Weighted clusters for the spin-1 bilinear-biquadratic model on the columnar dimer square lattice, J = (1, 0.6, 0.4), b = 0.2

Spins 1 sit on the infinite columnar dimer square lattice. Its 2D cell has two sites (A1, A2), and A2(−1,0) is A2 shifted by (−1,0) cells. Each cell's four bonds form three symmetry classes:
class 1, J₁ = 1: A1–A2 (making dimers)
class 2, J₂ = 0.6: A1–A2(−1,0) (making dimers)
class 3, J₃ = 0.4: A1–A1(0,1), A2–A2(0,1) (making chains)
H = Σ J [Sᵢ·Sⱼ + b (Sᵢ·Sⱼ)²] counts each bond once, with b = 0.2 and ħ = 1. Bound the ground-state energy per site, e.

Bounds are rounded outwards (lower ones down, upper ones up). Unless stated otherwise, gaps and percentages come from the printed numbers.

Let c₁, c₂, c₃ be the means of ⟨S·S⟩ over each class and q₁, q₂, q₃ those of ⟨(S·S)²⟩ over each class. Then e = 0.5 c₁ + 0.3 c₂ + 0.4 c₃ + 0.1 q₁ + 0.06 q₂ + 0.08 q₃. One bond has S·S = −2, −1, 1 at total spin 0, 1, 2, with levels −1.2, −0.8, 1.2 in class 1; −0.72, −0.48, 0.72 in class 2; −0.48, −0.32, 0.48 in class 3. Term by term, e ≥ −(1/2) × 1.2 − (1/2) × 0.72 − 0.48 = −1.4400.

Any state bounds e from above. These repeat a unit along the given cell vectors, perhaps with commuting or disjoint gates on top, so that interval arithmetic can evaluate them on the infinite lattice.
optimized unit | repeated by | e ≤
four unentangled spins | (1,0) (0,2) | −0.72 + 10⁻⁶
one 8-site cluster | (2,0) (0,2) | −0.8558
one 8-site cluster joined by two 3-site gates | (1,2) (1,−2) | −0.8885

For Anderson's cluster bound, spread one cell's total couplings, 1 for c₁, 0.6 for c₂, 0.8 for c₃, 0.2 for q₁, 0.12 for q₂ and 0.16 for q₃, over the matching terms in a cluster, to make an operator W. Averaged over its symmetry copies, ⟨W⟩ = 2e in the ground state, so e ≥ λ/2 for its lowest eigenvalue λ. The weights can be tuned, and other terms added with weights that cancel over equivalent places, since neither changes that average. These are five of 34 clusters tried with tuned weights, each the best trade-off of bound and simplicity in its size range, except IV, picked as a weaker contrast:
I, A1 with its four neighbours and one further site: A1, A2(−1,0), A2, A1(−1,0), A1(0,1), A1(0,−1)
II, A1 with its four neighbours and two further sites: A1, A2(−1,0), A2, A1(−1,0), A1(1,0), A1(0,1), A1(0,−1)
III, A1 with its four neighbours and three further sites: A1, A2(−1,0), A2, A1(−1,0), A1(0,1), A1(0,−1), A2(0,1), A2(0,−1)
IV, a class-1 bond with two of its six neighbours and four further sites: A1, A2, A1(1,0), A2(−1,0), A1(1,1), A1(1,−1), A2(−1,1), A2(−1,−1)
V, A1 with its four neighbours and five further sites: A1, A2(−1,0), A2, A1(−1,0), A1(0,1), A1(0,−1), A2(−1,1), A2(−1,−1), A2(0,1), A2(0,−1)

The table has certified lower bounds on e, with the number of free weights in brackets. The gap is from a row's best bound to the best trial state's energy, relative to 1.2085, that state's depth below the infinite-temperature energy 0.32.
cluster | sites | bonds by class | equal weights | tuned weights | added pair terms | added four-site terms | gap | seconds
I | 6 | 2+1+2 | −1.0046 | −0.9831 (2) | −0.9829 (4) | none free | 7.8% | 0.2
II | 7 | 2+2+2 | −1.0434 | −0.9822 (4) | −0.9811 (10) | none free | 7.7% | 0.5
III | 8 | 4+1+4 | −1.0493 | −0.9796 (6) | −0.9792 (14) | −0.9789 (22) | 7.5% | 4
IV | 8 | 1+2+4 | −1.0954 | none free | −1.0851 (2) | none free | 16% | 0.2
V | 10 | 4+3+6 | −0.9877 | −0.9620 (10) | −0.9518 (28) | not run | 5.2% | 31
On V, tuned weights close 26% of the gap from −0.9877 and added pair terms 10%. The 7 sites of II beat the 8 of IV by 0.104.

Number the sites of V from 1 to 10. Each row's terms share its weight evenly.
for | terms | equal weight | mean in a ground state of that W | tuned weight
c₁ | 1–3 | 0.25 | −1.341 | 0.49
c₁ | 2–4 | 0.25 | −1.401 | 0.28
c₁ | 5–9, 6–10 | 0.5 | −1.430 | 0.23
c₂ | 1–2 | 0.2 | −1.125 | 0.45
c₂ | 5–7, 6–8 | 0.4 | −1.354 | 0.15
c₃ | 1–5, 1–6 | 4/15 | −1.017 | 0.48
c₃ | 2–7, 2–8 | 4/15 | −1.103 | 0.24
c₃ | 3–9, 3–10 | 4/15 | −1.219 | 0.08
q₁ | 1–3 | 0.05 | 2.338 | 0.09
q₁ | 2–4 | 0.05 | 2.414 | 0.06
q₁ | 5–9, 6–10 | 0.1 | 2.450 | 0.05
q₂ | 1–2 | 0.04 | 2.068 | 0.07
q₂ | 5–7, 6–8 | 0.08 | 2.322 | 0.05
q₃ | 1–5, 1–6 | 4/75 | 1.986 | 0.07
q₃ | 2–7, 2–8 | 4/75 | 2.054 | 0.06
q₃ | 3–9, 3–10 | 4/75 | 2.167 | 0.03
Equal weights let c₃ be −1.219 on 3–9 but −1.017 on the equivalent 1–5. Tuning gives these two terms the weights 0.040 and 0.24, and both means become −1.085 in a mixture of the tuned W's lowest states. For total Sᶻ = 0, 1, 2, 3, 4, W's lowest levels are −1.9241, −1.9241, −1.9241, −1.8211, −1.6731, and no other sector goes below the least of them. With these rounded weights, interval Cholesky factorization proves W ≥ −1.9241, so e ≥ −0.9621. The table's −0.9620 comes from a separate certificate, with the weights tuned to seven decimals.

That optimum still tells apart operators that the lattice makes equivalent. Added terms equalize the sets (a) and (b) in turn, each the best of up to four tried, using four of the 18 further free weights.
set | added terms | mean just before its turn | weight
(a) | S·S on 1–9, 1–10 | 0.863 | −0.285
(a) | S·S on 3–5, 3–6 | 0.939 | 0.155
(a) | S·S on 4–7, 4–8 | 0.960 | 0.13
(b) | S·S on 5–6 | 0.920 | −0.129
(b) | S·S on 7–8 | 0.978 | 0.046
(b) | S·S on 9–10 | 0.940 | 0.083
The 16 earlier weights are now 0.47, 0.315, 0.215, 0.491, 0.109, 0.439, 0.331, 0.03, 0.092, 0.052, 0.056, 0.085, 0.035, 0.089, 0.046, 0.025. With this rounding, W ≥ −1.9048, so e ≥ −0.9524, a gain of 0.0097. With unrounded weights, the two steps bring 82% and 18% of the gain. The table's −0.9518 comes from a separate certificate, with all 28 free weights tuned to seven decimals.

The best lower bound is the table's entry for V with added pair terms, whose certificate isn't printed. So −0.9518 ≤ e ≤ −0.8885, which is 0.1685 to 0.2318 below the unentangled state's −0.72. Diagonalizing 8 sites with periods (1,2) (1,−2) gives an uncertified −0.9783, which the lower bound rules out for the infinite lattice.
uncertified mean | optimum of cluster V | best trial state | difference × coefficient in e
c₁ | −1.3935 | −1.3500 | 0.0218
c₂ | −1.1908 | −1.1516 | 0.0118
c₃ | −1.0840 | −0.9652 | 0.0475
q₁ | 2.4285 | 2.3584 | −0.0070
q₂ | 2.1473 | 2.1050 | −0.0025
q₃ | 2.0520 | 1.9485 | −0.0083
The last column adds up to 0.0633, which is cluster V's gap.

Retuning cluster III, without added terms, at other values of b gives these bounds, beside some of its uncertified means:
b | e ≥ | q₁ | q₂ | q₃
−0.4 | −2.6896 | 2.84 | 2.29 | 2.08
−0.2 | −2.1061 | 2.74 | 2.27 | 2.09
0 | −1.5347 | 2.62 | 2.24 | 2.10
0.4 | −0.4485 | 2.24 | 2.09 | 2.03
0.6 | −0.0223 | 1.43 | 1.31 | 1.61
1 | 0.5678 | 1.06 | 1.08 | 1.22
Used as a trial state at another b, the original ground state has energy e + (0.5 q₁ + 0.3 q₂ + 0.4 q₃)(b − 0.2), which can't be below that row's bound. Since e ≤ −0.8885, b = 0.4 gives 0.5 q₁ + 0.3 q₂ + 0.4 q₃ ≥ (−0.4485 + 0.8885)/0.2 ≥ 2.200 and b = −0.4 gives 0.5 q₁ + 0.3 q₂ + 0.4 q₃ ≤ (−2.6896 + 0.8885)/(−0.6) ≤ 3.002.